Anticommutation bounds for the Kitaev–Ising model on a trivalent cage of 4 triangles, 1 quadrilateral, 2 hexagons and 2 heptagons

With Pauli matrices X, Y, Z on 14 sites, H is the sum of
ZᵢZⱼ − 3XᵢXⱼ on i–j = 1–9, 2–4, 3–13, 5–6, 7–8, 10–11, 12–14
ZᵢZⱼ − 3YᵢYⱼ on i–j = 1–2, 3–4, 5–7, 6–14, 8–11, 9–10, 12–13
−2ZᵢZⱼ on i–j = 1–10, 2–3, 4–5, 6–7, 8–9, 11–12, 13–14
Bound its lowest eigenvalue E₀.

Bounds, including those on the stars' eigenvalues, are rounded outwards (lower ones down, upper ones up). Percentages come from the printed bounds.

The 35 terms alone give E₀ ≥ −14×1 − 14×3 − 7×2 = −70. If strings P anticommute in pairs, (Σ cP)² = Σ c². Split H into such groups, and add up their minima:
  −3X₁X₉ − 3Y₉Y₁₀ − 2Z₈Z₉ ≥ −√22
  −3X₂X₄ − 2Z₄Z₅ ≥ −√13
  −3X₃X₁₃ − 3Y₃Y₄ − 2Z₂Z₃ ≥ −√22
  −3X₅X₆ − 3Y₆Y₁₄ ≥ −√18
  −3X₇X₈ − 3Y₅Y₇ − 2Z₆Z₇ ≥ −√22
  −3X₁₀X₁₁ − 3Y₈Y₁₁ − 2Z₁₁Z₁₂ ≥ −√22
  −3X₁₂X₁₄ − 3Y₁₂Y₁₃ − 2Z₁₃Z₁₄ ≥ −√22
  −3Y₁Y₂ − 2Z₁Z₁₀ ≥ −√13
  the 14 terms left, one by one, ≥ −14
So E₀ ≥ −14×1 − 5×√22 − 2×√13 − √18 ≥ −48.906.

Halving some terms between two groups does better:
  Z₁Z₉ − 1.5Y₁Y₂ ≥ −√3.25
  −1.5X₁X₉ + Z₁Z₂ ≥ −√3.25
  −1.5X₁X₉ − 1.5Y₉Y₁₀ − 2Z₁Z₁₀ ≥ −√8.5
  Z₂Z₄ − 1.5Y₁Y₂ ≥ −√3.25
  −1.5X₂X₄ + Z₃Z₄ ≥ −√3.25
  −1.5X₂X₄ − 1.5Y₃Y₄ − 2Z₄Z₅ ≥ −√8.5
  Z₃Z₁₃ − 1.5Y₁₂Y₁₃ ≥ −√3.25
  −1.5X₃X₁₃ − 1.5Y₃Y₄ − 2Z₂Z₃ ≥ −√8.5
  −1.5X₃X₁₃ + Z₁₂Z₁₃ ≥ −√3.25
  Z₅Z₆ − 1.5Y₅Y₇ ≥ −√3.25
  −1.5X₅X₆ + Z₅Z₇ ≥ −√3.25
  −1.5X₅X₆ − 1.5Y₆Y₁₄ − 2Z₆Z₇ ≥ −√8.5
  Z₇Z₈ − 1.5Y₅Y₇ ≥ −√3.25
  −1.5X₇X₈ + Z₈Z₁₁ ≥ −√3.25
  −1.5X₇X₈ − 1.5Y₈Y₁₁ − 2Z₈Z₉ ≥ −√8.5
  Z₁₀Z₁₁ − 1.5Y₉Y₁₀ ≥ −√3.25
  −1.5X₁₀X₁₁ − 1.5Y₈Y₁₁ − 2Z₁₁Z₁₂ ≥ −√8.5
  −1.5X₁₀X₁₁ + Z₉Z₁₀ ≥ −√3.25
  Z₁₂Z₁₄ − 1.5Y₆Y₁₄ ≥ −√3.25
  −1.5X₁₂X₁₄ + Z₆Z₁₄ ≥ −√3.25
  −1.5X₁₂X₁₄ − 1.5Y₁₂Y₁₃ − 2Z₁₃Z₁₄ ≥ −√8.5
So E₀ ≥ −14×√3.25 − 7×√8.5 ≥ −45.648.

Or split H into stars, each with half of each of one site's bonds. Their lowest eigenvalues are at least −3.099 for {1…14}, so E₀ ≥ −43.386.

From above, take a stabilizer state with X₁X₉ = X₂X₄ = X₃X₁₃ = X₅X₆ = X₇X₈ = X₁₀X₁₁ = X₁₂X₁₄ = +1 and Z₁Z₉ = Z₂Z₄ = Z₃Z₁₃ = Z₅Z₆ = Z₇Z₈ = Z₁₀Z₁₁ = Z₁₂Z₁₄ = −1. The other 21 terms average 0, as each anticommutes with one of these (Z₁Z₂ with X₁X₉, Y₁Y₂ with Z₁Z₉, Z₃Z₄ with X₂X₄, Y₃Y₄ with Z₂Z₄, Z₅Z₇ with X₅X₆, Y₅Y₇ with Z₅Z₆, Z₆Z₁₄ with X₅X₆, Y₆Y₁₄ with Z₅Z₆, …). So E₀ ≤ −7×3 − 7×1 = −28.

A Lanczos vector on 16,384 states certifies E₀ ≤ −37.17034. Relative to that upper bound, the groups are 23% off, the stars 17% and the stabilizer state 25%. A moment bound minimizes ⟨H⟩ requiring only ⟨O†O⟩ ≥ 0, for O in the span of 1 and:
  the 42 single Paulis (273 moments after symmetry): E₀ ≥ −67.897, 83% off
  the 35 terms, knowing only which anticommute (Lovász): E₀ ≥ −43.809, 18% off
  the terms, with their true products (545 moments, 0.1 s): E₀ ≥ −42.560, 14% off
  + all strings on a site or bond (3780 moments, 12 s): E₀ ≥ −39.337, 5.8% off

Uncertified means of each type of term:
term | Lovász | last relaxation | a ground state
ZZ on 1–9, 2–4, 3–13, … | −0.801 | −0.655 | −0.664
XX | 0.599 | 0.546 | 0.534
ZZ on 1–2, 3–4, 5–7, … | −0.801 | −0.635 | −0.656
YY | 0.599 | 0.540 | 0.527
ZZ on 1–10, 2–3, 4–5, … | 0.532 | 0.537 | 0.404